Four particles on a line with contact forces, of masses 1, 1, 1 and 1

In the 1D continuum (ħ = 1), four particles with masses 1, 1, 1 and 1 have
H = p₁²/2 + p₂²/2 + p₃²/2 + p₄²/2 − 2δ(x₁₂) − 4δ(x₁₃) − δ(x₁₄) − 4δ(x₂₃) − δ(x₂₄) − 4δ(x₃₄).
E is the bottom of the spectrum at zero total momentum, with no exchange symmetry imposed. Here xᵢⱼ = xᵢ − xⱼ.

Final and intermediate bounds are rounded outwards (lower ones down, upper ones up). Percentage gaps come from the printed bounds.

1. Pairs. If the momentum k is conjugate to a separation x, the lowest level of ak² − gδ(x) is −g²/(4a). A sum of such terms is at least the sum of their minima, and repulsions can be dropped. If each particle splits its kinetic energy equally among its pairs, they get a = 1/3, 1/3, 1/3, 1/3, 1/3, 1/3, and E ≥ −(4/(1/3) + 3·16/(1/3) + 2/(1/3))/4 = −40.5.

2. Local energy. The kinks of ψ = exp(−(1/2)(2|x₁₂| + 4|x₁₃| + |x₁₄| + 4|x₂₃| + |x₂₄| + 4|x₃₄|)) cancel every δ. With the particles in a given order, ψ decays along each gap at a rate that sums the coefficients across it. Let Q = Σ (change of rate at a particle)²/(its mass). With rates in units of 1/2, Hψ/ψ = −(1/8)Q. Up to symmetry the orders are
1234: rates 7, 10, 6; Q = 7² + 3² + 4² + 6² = 110
1243: rates 7, 10, 12; Q = 7² + 3² + 2² + 12² = 206
1324: rates 7, 11, 6; Q = 7² + 4² + 5² + 6² = 126
1342: rates 7, 11, 7; Q = 7² + 4² + 4² + 7² = 130
1423: rates 7, 11, 12; Q = 7² + 4² + 1² + 12² = 210
3124: rates 12, 11, 6; Q = 12² + 1² + 5² + 6² = 206
By Barta's inequality the worst order, 1423, gives E ≥ −(1/8)·210 = −26.25.

3. The same ψ as a trial state. An order's weight is its relative multiplicity (1 unless marked) over the product of its rates:
Σ weights = 1/420 + 1/840 + 1/462 + 1/539 + 1/924 + 1/792 = 241/24255 ≤ 0.0099361,
Σ weights·Q = 110/420 + 206/840 + 126/462 + 130/539 + 210/924 + 206/792 ≥ 1.5084,
so E ≤ −(1/8)·1.5084/0.0099361 ≤ −18.97.

Result: −26.25 ≤ E ≤ −18.97. Relative to the trial state's total binding, 18.97, the gaps are 113% (equal shares) and 38.4% (local energy). Orders equivalent to 1423 hold 10.9% of ψ², and those equivalent to 1234, with the largest weight, hold 24.0%.

The same argument bounds each pair of fragments. Their largest Q add up to one of these values, each shown for one split:
234 and 1: 5² + 3² + 8² = 98
124 and 3: 3² + 3² = 18
123 and 4: 6² + 2² + 8² = 104
34 and 12: 4² + 4² + 2² + 2² = 40
24 and 13: 1² + 1² + 4² + 4² = 34
So the break-up threshold is at least −(1/8)·104 = −13, and the cluster is bound by at least 5.97.

Second case. Four particles with masses 1, 1, 1 and 1 have
H = p₁²/2 + p₂²/2 + p₃²/2 + p₄²/2 − 2δ(x₁₂) − δ(x₁₃) − 3δ(x₁₄) − δ(x₂₃) − 3δ(x₂₄) − 3δ(x₃₄).

1. Pairs. If each particle splits its kinetic energy equally among its pairs, they get a = 1/3, 1/3, 1/3, 1/3, 1/3, 1/3, and E ≥ −(4/(1/3) + 2/(1/3) + 3·9/(1/3))/4 = −24.75.

2. Local energy. The kinks of ψ = exp(−(1/2)(2|x₁₂| + |x₁₃| + 3|x₁₄| + |x₂₃| + 3|x₂₄| + 3|x₃₄|)) cancel every δ. With rates in units of 1/2, Hψ/ψ = −(1/8)Q. Up to symmetry the orders are
1234: rates 6, 8, 9; Q = 6² + 2² + 1² + 9² = 122
1243: rates 6, 8, 5; Q = 6² + 2² + 3² + 5² = 74
1324: rates 6, 9, 9; Q = 6² + 3² + 9² = 126
1342: rates 6, 9, 6; Q = 6² + 3² + 3² + 6² = 90
1423: rates 6, 9, 5; Q = 6² + 3² + 4² + 5² = 86
3124: rates 5, 9, 9; Q = 5² + 4² + 9² = 122
By Barta's inequality the worst order, 1324, gives E ≥ −(1/8)·126 = −15.75.

3. The same ψ as a trial state.
Σ weights = 1/432 + 1/240 + 1/486 + 1/324 + 1/270 + 1/405 = 173/9720 ≤ 0.017799,
Σ weights·Q = 122/432 + 74/240 + 126/486 + 90/324 + 86/270 + 122/405 = 2831/1620 ≥ 1.7475,
so E ≤ −(1/8)·1.7475/0.017799 ≤ −12.27.

Result: −15.75 ≤ E ≤ −12.27. Relative to the trial state's total binding, 12.27, the gaps are 102% (equal shares) and 28.4% (local energy). Orders equivalent to 1324 hold 11.6% of ψ², and those equivalent to 1243, with the largest weight, hold 23.4%.

The same argument bounds each pair of fragments. Their largest Q add up to one of these values, each shown for one split:
234 and 1: 4² + 2² + 6² = 56
124 and 3: 5² + 1² + 6² = 62
123 and 4: 3² + 3² = 18
34 and 12: 3² + 3² + 2² + 2² = 26
24 and 13: 3² + 3² + 1² + 1² = 20
So the break-up threshold is at least −(1/8)·62 = −7.75, and the cluster is bound by at least 4.52.

Third case. Four particles with masses 1, 1, 1 and 1 have
H = p₁²/2 + p₂²/2 + p₃²/2 + p₄²/2 − δ(x₁₂) − 4δ(x₁₃) − 3δ(x₁₄) − 4δ(x₂₃) − 3δ(x₂₄) + δ(x₃₄).

1. Pairs. If each particle splits its kinetic energy equally among its attractive pairs, they get a = 1/3, 5/12, 5/12, 5/12, 5/12, and E ≥ −(1/(1/3) + 2·16/(5/12) + 2·9/(5/12))/4 = −30.75.

2. Local energy. The kinks of ψ = exp(−(1/2)(|x₁₂| + 4|x₁₃| + 3|x₁₄| + 4|x₂₃| + 3|x₂₄| − |x₃₄|)) cancel every δ. With rates in units of 1/2, Hψ/ψ = −(1/8)Q. Up to symmetry the orders are
1234: rates 8, 14, 5; Q = 8² + 6² + 9² + 5² = 206
1243: rates 8, 14, 7; Q = 8² + 6² + 7² + 7² = 198
1324: rates 8, 7, 5; Q = 8² + 1² + 2² + 5² = 94
1342: rates 8, 7, 8; Q = 8² + 1² + 1² + 8² = 130
1423: rates 8, 7, 7; Q = 8² + 1² + 7² = 114
3124: rates 7, 7, 5; Q = 7² + 2² + 5² = 78
By Barta's inequality the worst order, 1234, gives E ≥ −(1/8)·206 = −25.75.

3. The same ψ as a trial state.
Σ weights = 1/560 + 1/784 + 1/280 + 1/448 + 1/392 + 1/245 = 243/15680 ≤ 0.015498,
Σ weights·Q = 206/560 + 198/784 + 94/280 + 130/448 + 114/392 + 78/245 ≥ 1.8554,
so E ≤ −(1/8)·1.8554/0.015498 ≤ −14.96.

Result: −25.75 ≤ E ≤ −14.96. Relative to the trial state's total binding, 14.96, the gaps are 106% (equal shares) and 72.1% (local energy). Orders equivalent to 1234 hold 11.5% of ψ², and those equivalent to 3124, with the largest weight, hold 26.3%.

The same argument bounds each pair of fragments. Their largest Q (0 for one without attraction) add up to one of these values, each shown for one split:
234 and 1: 7² + 5² + 2² = 78
124 and 3: 4² + 2² + 6² = 56
123 and 4: 5² + 3² + 8² = 98
34 and 12: 1² + 1² = 2
24 and 13: 3² + 3² + 4² + 4² = 50
So the break-up threshold is at least −(1/8)·98 = −12.25, and the cluster is bound by at least 2.71.